Building Bazley's bound for ¹Σ⁺, ³Σ⁺ and ³Π in two electrons on charges 5/2 and 3/2 at R = 0.6 bohr

Two electrons move in the continuum around fixed point charges: X(1) and X(2) are a distance R apart, where R = 0.6. In atomic units Ĥ = h₁ + h₂ + 1/r₁₂, with h = −∇²/2 − (5/2)/r_X(1) − (3/2)/r_X(2). Energies omit the Coulomb energy among the centres, (15/4)/0.6 = 6.25. The point group is C∞v, of whose rotations about the z axis only multiples of 45° are used to sort the states. In each of the sectors ¹Σ⁺ (totally symmetric), ³Σ⁺ and ³Π (transforming like x), the levels are E₀ ≤ E₁ ≤ …, with each multiplet counted once. Which configurations carry the lower bound on E₀?

Bounds are rounded outwards (lower ones down, upper ones up). Gaps and percentages come from the printed numbers.

The states of h below −0.41 are counted by the eigenvalues above 1 of its Birman–Schwinger kernel. Expanding that in 1300 Sturmians, with a bound on the rest, shows that eigenvalue number 31 is at most 0.909, so there are only 30: 10×σ + 6×π + 3×δ + φ. Gaussian orbitals |i⟩ approximate those, and 5×σ + 3×π + δ more, marked °, allow for correlation. Bounds on their residuals prove h ≥ Σ eᵢ|i⟩⟨i| − 0.41(1 − P), where P projects on all 43. These are the main ones used below, with their radius about the centre of charge, their mean inverse distance from each kind of centre (which shows where they sit) and their e:

orbital | √⟨r²⟩ | ⟨1/r_X(1)⟩ | ⟨1/r_X(2)⟩ | e
1σ | 0.601 | 2.62 | 1.92 | −5.628
2σ | 1.19 | 1.22 | 1.37 | −2.316
1π | 1.47 | 0.90 | 0.86 | −1.871
3σ | 1.94 | 0.79 | 0.69 | −1.660
4σ | 3.1 | 0.49 | 0.53 | −0.969
5σ | 2.7 | 0.46 | 0.46 | −0.906
2π | 2.8 | 0.45 | 0.45 | −0.896
3π | 3.5 | 0.41 | 0.40 | −0.851
6σ | 4.1 | 0.38 | 0.35 | −0.784
7σ | 5.8 | 0.27 | 0.28 | −0.532
6π | 6.3 | 0.24 | 0.23 | −0.484
10σ | 7.0 | 0.22 | 0.21 | −0.455
11σ° | 3.5 | 0.63 | 0.77 | −0.179
7π° | 3.8 | 0.57 | 0.54 | −0.147
12σ° | 3.7 | 0.66 | 0.58 | −0.077
9π° | 1.1 | 2.02 | 1.50 | 2.754
14σ° | 1.0 | 1.90 | 2.69 | 2.945
15σ° | 0.92 | 4.42 | 1.67 | 3.999

Without repulsion a configuration has its bare energy, the sum of its e. A state with an electron outside P is only known to lie above −5.628 − 0.41 = −6.038, a ceiling on every bound from these orbitals. Bazley's projection restores part of the repulsion: by Cauchy–Schwarz, 1/r₁₂ is at least the operator that is (Q r₁₂ Q)⁻¹ on a set Q of configurations and 0 elsewhere, so that replacement lowers every level. A bound is set either by an eigenvalue of the matrix inside Q or by something left outside. Q starts from the lowest configuration. Each later step adds the lowest one outside if that holds the bound down, and otherwise the one that gains most at that step. The first few give a certificate: with their bare energies D on a diagonal and a rounded matrix M ≥ Q r₁₂ Q, completing squares in D + M⁻¹ − x leaves as many negative ones as there are eigenvalues below x. That is done with the exact M⁻¹ and shown rounded, without terms under 0.0005, and rounding M and x can leave it a little below the table's row for the same configurations. The conclusions use each table's last row, and not these short certificates.

¹Σ⁺ has 15·16/2 (σ⊗σ) + 9·10/2 (π⊗π) + 4·5/2 (δ⊗δ) + 1·2/2 (φ⊗φ) = 176 configurations. From above, 256 correlated Gaussians give −9.6251, which leaves 1.6309 to recover from bare (1σ)².

added to Q | its bare energy | bound set by | E₀ ≥ | recovered
(1σ)² | −5.628 − 5.628 = −11.256 | Q's matrix | −9.947 | 80.3%
1σ 3σ | −5.628 − 1.660 = −7.288 | Q's matrix | −9.913 | 82.3%
1σ 15σ° | −5.628 + 3.999 = −1.629 | Q's matrix | −9.889 | 83.8%
1σ 12σ° | −5.628 − 0.077 = −5.705 | Q's matrix | −9.875 | 84.7%
1σ 6σ | −5.628 − 0.784 = −6.412 | Q's matrix | −9.858 | 85.7%
1σ 10σ | −5.628 − 0.455 = −6.083 | Q's matrix | −9.842 | 86.7%
1σ 14σ° | −5.628 + 2.945 = −2.683 | Q's matrix | −9.830 | 87.4%
all 176 |  | Q's matrix | −9.703 | 95.2%

For the first three, with x = −9.891:

rows of M | rows of M⁻¹, to four decimals | diagonal of D + M⁻¹ − x
0.764  −0.208  −0.100 | 1.3783  0.1656  0.1860 | 0.0133
−0.208  1.863  −0.117 | 0.1656  0.5614  0.0973 | 3.1644
−0.100  −0.117  0.845 | 0.1860  0.0973  1.2189 | 9.4809

The quadratic form is about 9.481(v₃ + 0.020v₁ + 0.010v₂)² + 3.163(v₂ + 0.052v₁)² + 0.0012v₁². Outside Q nothing is below 1σ 2σ at −7.944, so E₀ ≥ −9.891, against the table's −9.889.

³Σ⁺ has 15·14/2 (σ⊗σ) + 9·8/2 (π⊗π) + 4·3/2 (δ⊗δ) = 147 configurations. From above, 256 correlated Gaussians give −7.0967, which leaves 0.8473 to recover from bare 1σ 2σ.

added to Q | its bare energy | bound set by | E₀ ≥ | recovered
1σ 2σ | −5.628 − 2.316 = −7.944 | 1σ 3σ | −7.288 | 77.4%
1σ 3σ | −5.628 − 1.660 = −7.288 | Q's matrix | −7.192 | 88.8%
1σ 4σ | −5.628 − 0.969 = −6.597 | Q's matrix | −7.180 | 90.2%
2σ 3σ | −2.316 − 1.660 = −3.976 | Q's matrix | −7.170 | 91.3%
1σ 11σ° | −5.628 − 0.179 = −5.807 | Q's matrix | −7.164 | 92.1%
1σ 7σ | −5.628 − 0.532 = −6.160 | Q's matrix | −7.157 | 92.9%
1σ 14σ° | −5.628 + 2.945 = −2.683 | Q's matrix | −7.152 | 93.5%
all 147 |  | Q's matrix | −7.107 | 98.8%

For the first three, with x = −7.181:

rows of M | rows of M⁻¹, to four decimals | diagonal of D + M⁻¹ − x
1.331  −0.038  −0.322 | 0.7721  0.0136  0.0842 | 0.0091
−0.038  1.897  0.043 | 0.0136  0.5276  −0.0062 | 0.4206
−0.322  0.043  2.947 | 0.0842  −0.0062  0.3486 | 0.9326

The quadratic form is about 0.933(v₃ + 0.090v₁ − 0.007v₂)² + 0.421(v₂ + 0.034v₁)² + 0.0010v₁². Outside Q nothing is below 1σ 5σ at −6.534, so E₀ ≥ −7.181, against the table's −7.180.

³Π has 15·9 (σ⊗π) + 9·4 (π⊗δ) + 4·1 (δ⊗φ) = 175 configurations. From above, 256 correlated Gaussians give −6.7680, which leaves 0.7310 to recover from bare 1σ 1π.

added to Q | its bare energy | bound set by | E₀ ≥ | recovered
1σ 1π | −5.628 − 1.871 = −7.499 | Q's matrix | −6.842 | 89.9%
1σ 3π | −5.628 − 0.851 = −6.479 | Q's matrix | −6.830 | 91.5%
1σ 7π° | −5.628 − 0.147 = −5.775 | Q's matrix | −6.824 | 92.3%
1σ 6π | −5.628 − 0.484 = −6.112 | Q's matrix | −6.817 | 93.3%
1π 3σ | −1.871 − 1.660 = −3.531 | Q's matrix | −6.810 | 94.3%
1σ 9π° | −5.628 + 2.754 = −2.874 | Q's matrix | −6.806 | 94.8%
3σ 9π° | −1.660 + 2.754 = 1.094 | Q's matrix | −6.804 | 95.1%
all 175 |  | Q's matrix | −6.776 | 98.9%

For the first three, with x = −6.825:

rows of M | rows of M⁻¹, to four decimals | diagonal of D + M⁻¹ − x
1.523  −0.416  −0.202 | 0.6912  0.0967  0.0618 | 0.0172
−0.416  3.333  −0.563 | 0.0967  0.3229  0.0641 | 0.6689
−0.202  −0.563  3.141 | 0.0618  0.0641  0.3338 | 1.3838

The quadratic form is about 1.384(v₃ + 0.045v₁ + 0.046v₂)² + 0.666(v₂ + 0.141v₁)² + 0.0012v₁². Outside Q nothing is below 1σ 2π at −6.524, so E₀ ≥ −6.825, against the table's −6.824.

Taking out of the full Q every configuration with an orbital of one symmetry lowers the bounds by:

orbitals | ¹Σ⁺ | ³Σ⁺ | ³Π
σ | 1.553 (to bare (1σ)²) | 0.837 (to bare 1σ 2σ) | 0.723 (to bare 1σ 1π)
π | 0.053 | 0.010 | 0.723 (to bare 1σ 1π)
δ | 0.001 | under 0.001 | 0.008
φ | under 0.001 | unused | under 0.001

The full bounds took 23 s. In the vector that attains each (uncertified), the slack comes from the projected repulsion and from replacing h by e. Those two parts reach from the unrounded bound up to that vector's own true energy, and so need not add up to the gap to the Gaussians' upper bound. That gap is also given relative to the ionization energy (the ion's ground energy, from a separate trial function, less this level's upper bound: −5.627 + 9.625 = 3.998 for ¹Σ⁺, −5.627 + 7.096 = 1.469 for ³Σ⁺, −5.627 + 6.768 = 1.141 for ³Π).

sector | leading weights | true − projected repulsion | ⟨h₁ + h₂⟩ − bare | gap
¹Σ⁺ | (1σ)² 0.985, 1σ 3σ 0.0076 | 1.5565 − 1.4754 = 0.0811 | 0.0052 | 0.0779 (1.9%)
³Σ⁺ | 1σ 2σ 0.971, 1σ 4σ 0.019, 1σ 11σ° 0.0026 | 0.7966 − 0.7888 = 0.0078 | 0.0046 | 0.0103 (0.70%)
³Π | 1σ 1π 0.954, 1σ 3π 0.036, 1σ 7π° 0.0037 | 0.6730 − 0.6676 = 0.0054 | 0.0042 | 0.0080 (0.70%)